Free energy of the lattice gas with at most three particles to a bond on the star (3.12.12) lattice

The infinite star (3.12.12) lattice has sites A to F in each cell (x,y). The bonds are A–B, A–C, A–F(0,−1), B–C, B–E(−1,0), C–D, D–E, D–F, E–F and their translates, where a bare letter means cell 0. Each site holds n = 0 to 3 particles, and cᵢⱼ is 1 if nᵢ + nⱼ > 3 and otherwise 0. The Boltzmann weight has a factor (1 − cᵢⱼ) for each bond and (3/2)^nᵢ for each site. Z sums these weights on a box of N sites with free boundaries. Bound p = lim (ln Z)/N, which is −βf per site.

Bounds are rounded outwards (lower ones down, upper ones up). Gaps and percentages come from the printed numbers.

Give the states 0, 1, 2, 3 independent probabilities (2/5, 3/5, 0, 0) on A, B, D and E; (4/19, 6/19, 9/19, 0) on C and F, which breaks no exclusion. By Gibbs–Bogoliubov, p is at least any state's entropy plus its mean log weight, here 0.7973 + (78/95) ln(3/2), so p ≥ 1.1302.

Order the sites by y, then x, then letter, and write the weight as a product of one factor W per site, which depends on that site and on a few earlier ones, its shield. Summing over the last site turns its W into a number R(shield), and so on backwards, so each site multiplies Z by between min R and max R. Moving a positive factor from some sites in one W to their translates in another leaves p unchanged, and can make R more even. Each site is numbered 0, and its shield 1, 2, … is the first k of its list, but always includes those before the semicolon, with which it interacts.
A: F(0,−1); E(−1,0), F(1,−1), F(−1,0)
B: A, E(−1,0); F(1,−1), F(−1,0)
C: B, A; F(1,−1), F(−1,0)
D: C; F(1,−1), F(−1,0), F(2,−1)
E: D; F(1,−1), F(2,−1), F(−1,0)
F: E, D; F(−1,0), F(2,−1)
States that break an exclusion within the shield cannot occur, and are left out.

With nothing moved, only the sites that interact with site 0 matter.
A: W = (1 − c₀₁) · (3/2)^n₀, so R(0) = 1 + 3/2 + 9/4 + 27/8 = 65/8, R(1) = 1 + 3/2 + 9/4 = 19/4, R(2) = 1 + 3/2 = 5/2, R(3) = 1.
B: W = (1 − c₀₁)(1 − c₀₂) · (3/2)^n₀, so R(00) = 1 + 3/2 + 9/4 + 27/8 = 65/8, R(01) = R(10) = R(11) = 1 + 3/2 + 9/4 = 19/4, R(02) = R(12) = R(20) = R(21) = R(22) = 1 + 3/2 = 5/2, and otherwise R = 1.
C: With the exclusion already obeyed on 1–2, W = (1 − c₀₁)(1 − c₀₂) · (3/2)^n₀, so R(00) = 1 + 3/2 + 9/4 + 27/8 = 65/8, R(01) = R(10) = R(11) = 1 + 3/2 + 9/4 = 19/4, R(03) = R(30) = 1, and otherwise R = 5/2.
D: W = (1 − c₀₁) · (3/2)^n₀, so R(0) = 1 + 3/2 + 9/4 + 27/8 = 65/8, R(1) = 1 + 3/2 + 9/4 = 19/4, R(2) = 1 + 3/2 = 5/2, R(3) = 1.
E: W = (1 − c₀₁) · (3/2)^n₀, so R(0) = 1 + 3/2 + 9/4 + 27/8 = 65/8, R(1) = 1 + 3/2 + 9/4 = 19/4, R(2) = 1 + 3/2 = 5/2, R(3) = 1.
F: With the exclusion already obeyed on 1–2, W = (1 − c₀₁)(1 − c₀₂) · (3/2)^n₀, so R(00) = 1 + 3/2 + 9/4 + 27/8 = 65/8, R(01) = R(10) = R(11) = 1 + 3/2 + 9/4 = 19/4, R(03) = R(30) = 1, and otherwise R = 5/2.
Hence 1 × 1 × 1 × 1 × 1 × 1 ≤ e^(6p) ≤ 65/8 × 65/8 × 65/8 × 65/8 × 65/8 × 65/8, and 0.000 ≤ p ≤ 2.095.

At k = 1, move factors from 1 of A to 0 of F; 1 of B to 0 of A; 2 of B to 0 of E; 2 of C to 0 of A; 1 of C to 0 of B; 1 of D to 0 of C; 1 of E to 0 of D; 2 of F to 0 of D and 1 of F to 0 of E.
A: W = (1 − c₀₁) · (3/2)^n₀ · (8/7)^(n₁²) · (12/13)^(n₀²) · (11/13)^(n₀²), so R(0) = 1 + 1.172 + 0.837 + 0.365 = 3.374, R(1) = 1.143 + 1.339 + 0.957 = 3.439, R(2) = 1.706 + 1.999 = 3.705, R(3) = 3.326.
B: W = (1 − c₀₁)(1 − c₀₂) · (3/2)^n₀ · (13/12)^(n₁² + n₂²) · (11/13)^(n₀²), so R(00) = 4.173, R(01) = R(10) = 3.708, R(02) = R(20) = 3.126, R(03) = R(30) = 2.055, R(11) = 4.017, R(12) = R(21) = 3.386, R(13) = R(31) = 2.226, R(22) = 1.897 + 2.408 = 4.305, R(23) = R(32) = 2.831, R(33) = 4.224.
C: With the exclusion already obeyed on 1–2, W = (1 − c₀₁)(1 − c₀₂) · (3/2)^n₀ · (13/11)^(n₁² + n₂²) · (8/9)^(n₀²), so R(00) = 1 + 1.333 + 1.405 + 1.169 = 4.907, R(01) = R(10) = 1.182 + 1.576 + 1.660 = 4.418, R(02) = R(20) = 1.951 + 2.601 = 4.552, R(03) = R(30) = 4.497, R(11) = 1.397 + 1.862 + 1.962 = 5.221, R(12) = R(21) = 2.305 + 3.074 = 5.379.
D: W = (1 − c₀₁) · (3/2)^n₀ · (9/8)^(n₁²) · (7/8)^(n₀²) · (6/7)^(n₀²), so R(0) = 1 + 1.125 + 0.712 + 0.253 = 3.090, R(1) = 1.125 + 1.266 + 0.801 = 3.192, R(2) = 1.602 + 1.802 = 3.404, R(3) = 2.887.
E: W = (1 − c₀₁) · (3/2)^n₀ · (12/13)^(n₀²) · (8/7)^(n₁²) · (6/7)^(n₀²), so R(0) = 1 + 1.187 + 0.882 + 0.410 = 3.479, R(1) = 1.143 + 1.356 + 1.008 = 3.507, R(2) = 1.706 + 2.025 = 3.731, R(3) = 3.326.
F: With the exclusion already obeyed on 1–2, W = (1 − c₀₁)(1 − c₀₂) · (3/2)^n₀ · (7/8)^(n₀²) · (7/6)^(n₁² + n₂²), so R(00) = 1 + 1.3125 + 1.3189 + 1.0147 ≈ 4.646, R(01) = R(10) = 1.167 + 1.531 + 1.539 = 4.237, R(02) = R(20) = 1.8526 + 2.4316 ≈ 4.284, R(03) = R(30) = 4.004, R(11) = 1.3611 + 1.7865 + 1.7952 ≈ 4.943, R(12) = R(21) = 2.161 + 2.837 = 4.998.
Hence, rounding outwards, 3.326 × 2.055 × 4.417 × 2.886 × 3.326 × 4.004 ≤ e^(6p) ≤ 3.705 × 4.306 × 5.380 × 3.404 × 3.731 × 4.999, and 1.176 ≤ p ≤ 1.434.

Next, arbitrary moved factors are optimized for each side separately, the lower one by a local search. The upper bound is then the Markov entropy decomposition, which replaces the entropy per site by that of a site given its shield. Gaps are relative to Δ ≈ 1.34, the midpoint of the best bounds.
k | shield states | p ≥ | p ≤ | gap/Δ | time
1 | 48 | 1.330 | 1.363 | 2.5% | 0.2 s
2 | 84 | 1.33870 | 1.33938 | 0.051% | 0.3 s
3 | 336 | 1.339100 | 1.339141 | 0.0031% | 0.6 s
4 | 1,152 | 1.3391166 | 1.3391227 | 0.00046% | 5 s

The Bethe approximation, 1.3516, lies 0.93% of Δ above the best upper bound. At k = 3, the upper bound is 2.095 with nothing moved, 1.3782 with one-site factors, 1.339175 with pairs and 1.339141 with triples, as with all factors.

The local distribution that attains the k = 4 upper bound has, uncertified, ⟨nᵢ⟩ = 0.901, against 0.821 in the product state. With the weight (3/2)^(nᵢ) changed to w^(nᵢ), w = 250/167 gives p ≤ 1.3373232 and w = 1503/1000 gives p ≤ 1.3409233. As p is convex in ln w, with slope ⟨nᵢ⟩, chords to p ≥ 1.3391166 prove 0.8975 ≤ ⟨nᵢ⟩ ≤ 0.9043, averaged over sites. For the entropy s = p − ⟨nᵢ⟩ ln(3/2) that means 0.9724 ≤ s ≤ 0.9753, out of ln 4 = 1.386.